The first gap of a non-separable three-dimensional optical lattice, without searching the zone

An atom in the infinite continuum has H = −(∂x² + 2∂y² + 2∂z²) + V, of period 2π in each coordinate, with

V = −1.5 C₁ − 1.5 C₂ − 0.8 C₃ − 0.6 C₄ − 0.5 C₅ + 0.6 C₆ + 0.3 C₇
C₁ = cos x
C₂ = cos y
C₃ = cos z
C₄ = cos x cos y
C₅ = cos y cos z
C₆ = cos 2z
C₇ = cos x cos y cos z

All quantities are dimensionless, and Eₙ(k) is the nth Bloch level. Bound Δ = min E₂(k) − max E₁(k).

Bounds are rounded outwards (lower ones down, upper ones up). Percentages and bounds on Δ come from the printed numbers.

First compare with separable potentials. For factors in [−1, 1], a product falls short of 1 by at most the sum of their shortfalls, and is at most the mean of their squares. Both bounds are exact at the origin:

−1 + cos x + cos y ≤ C₄ ≤ 1/2 + (1/4) cos 2x + (1/4) cos 2y
−1 + cos y + cos z ≤ C₅ ≤ 1/2 + (1/4) cos 2y + (1/4) cos 2z
−2 + cos x + cos y + cos z ≤ C₇ ≤ 1/2 + (1/6) cos 2x + (1/6) cos 2y + (1/6) cos 2z
V ≥ V₋ = −1.15 − 1.2 cos x − 0.15 cos 2x − 1.2 cos y − 0.275 cos 2y − 0.5 cos z + 0.475 cos 2z
V ≤ V₊ = 1.25 − 2.1 cos x + 0.05 cos 2x − 2.6 cos y + 0.05 cos 2y − 1.3 cos z + 0.65 cos 2z

Their bands are sums of one-dimensional bands, whose edges are periodic or antiperiodic levels. Leaving out the constants:

axis | V₋: band 1 starts above | V₋: band 2 starts above | V₊: band 1 ends below
x | −0.541 | 0.662 | −1.123
y | −0.349 | 1.034 | −1.096
z | −0.066 | 0.684 | −0.178

So E₁ ≤ 1.25 − 1.123 − 1.096 − 0.178 = −1.147 and, exciting along z, E₂ ≥ −1.15 − 0.541 − 0.349 + 0.684 = −1.356. These bounds overlap, so they don't decide whether there is a gap.

Next put walls at x, y, z = ±π. Every Bloch state is allowed by free (Neumann) walls, and every state within hard (Dirichlet) walls obeys any Bloch condition. So at all k, E₂ is at least the second free level N₂, and E₁ at most the first hard level D₁. The box's states separate by parity. Term by term V ≥ −(1.5×1 + 1.5×1 + 0.8×1 + 0.6×1 + 0.5×1 + 0.6×1 + 0.3×1) = −5.8, and subdividing the cell proves V ≥ v = −4.41.

The factor cosⁿ(x/2) vanishes on the walls, and has ⟨−∂x²⟩ = n²/(8n − 4) and ⟨cos hx⟩ = n!²/[(n − h)!(n + h)!]. The product with n = 3, 2 and 1 has kinetic energy 9/20 + 2/3 + 1/2, and ⟨C₁⟩ = 3/4, ⟨C₂⟩ = 2/3, ⟨C₃⟩ = 1/2, ⟨C₄⟩ = 1/2, ⟨C₅⟩ = 1/3, ⟨C₆⟩ = 0 and ⟨C₇⟩ = 1/4. So D₁ ≤ −1.300.

N₂ is the least of the second all-even free level and the other parities' lowest ones.

In large bases of sines and cosines, Ritz's method and a Schur complement, with V ≥ −4.41 on the omitted functions, give:

walls | first function | its energy | lowest level | second level
free | 1 | 0 | [−1.626, −1.625] | [0.891, 0.892]
free | sin(z/2) | 0.9 | [−0.61264, −0.61263] | –
free | sin(y/2) | 1.25 | [0.331, 0.332] | –
free | sin(x/2) | 1 | [−0.103, −0.102] | –
free | sin(y/2) sin(z/2) | 2.025 | [1.206, 1.207] | –
free | sin(x/2) sin(z/2) | 1.9 | [0.961, 0.962] | –
free | sin(x/2) sin(y/2) | 2.1 | [1.589, 1.590] | –
free | sin(x/2) sin(y/2) sin(z/2) | 2.8375 | [2.415, 2.416] | –
hard | cos(x/2) cos(y/2) cos(z/2) | −0.8875 | [−1.36015, −1.36014] | –

So N₂ ≥ −0.61264, from the sin(z/2) level, D₁ ≤ −1.36014, and Δ ≥ 0.74750. Conversely, E₂ ≤ −0.61263 at k = (0, 0, 1/2) and E₁ ≥ −1.36015 at (1/2, 1/2, 1/2), so Δ ≤ 0.74752. Reflected in the walls, a box's states are Bloch states, and here the walls lose nothing within the precision. Smaller bases, with at least one function for each level, fall short of that upper bound on Δ as follows.

kinetic energy up to | free functions | N₂ ≥ | D₁ ≤ | Δ ≥ | relative shortfall | time
1 | 9 | −3.25 | −0.88 | −2.37 | 417% | 74 ms
2.5 | 19 | −1.93 | −0.88 | −1.05 | 240% | 0.2 s
5 | 45 | −0.83 | −1.12 | 0.29 | 61% | 66 ms
10 | 102 | −0.616 | −1.349 | 0.733 | 1.9% | 77 ms
20 | 251 | −0.61267 | −1.36011 | 0.74744 | 0.011% | 0.1 s

Moving one pair of walls to 0 and 2π gives N₂ ≥ −1.618 and D₁ ≤ 0.158 for x; N₂ ≥ −1.565 and D₁ ≤ 0.595 for y; N₂ ≥ −1.425 and D₁ ≤ −0.534 for z. Each of these fails to separate the bands.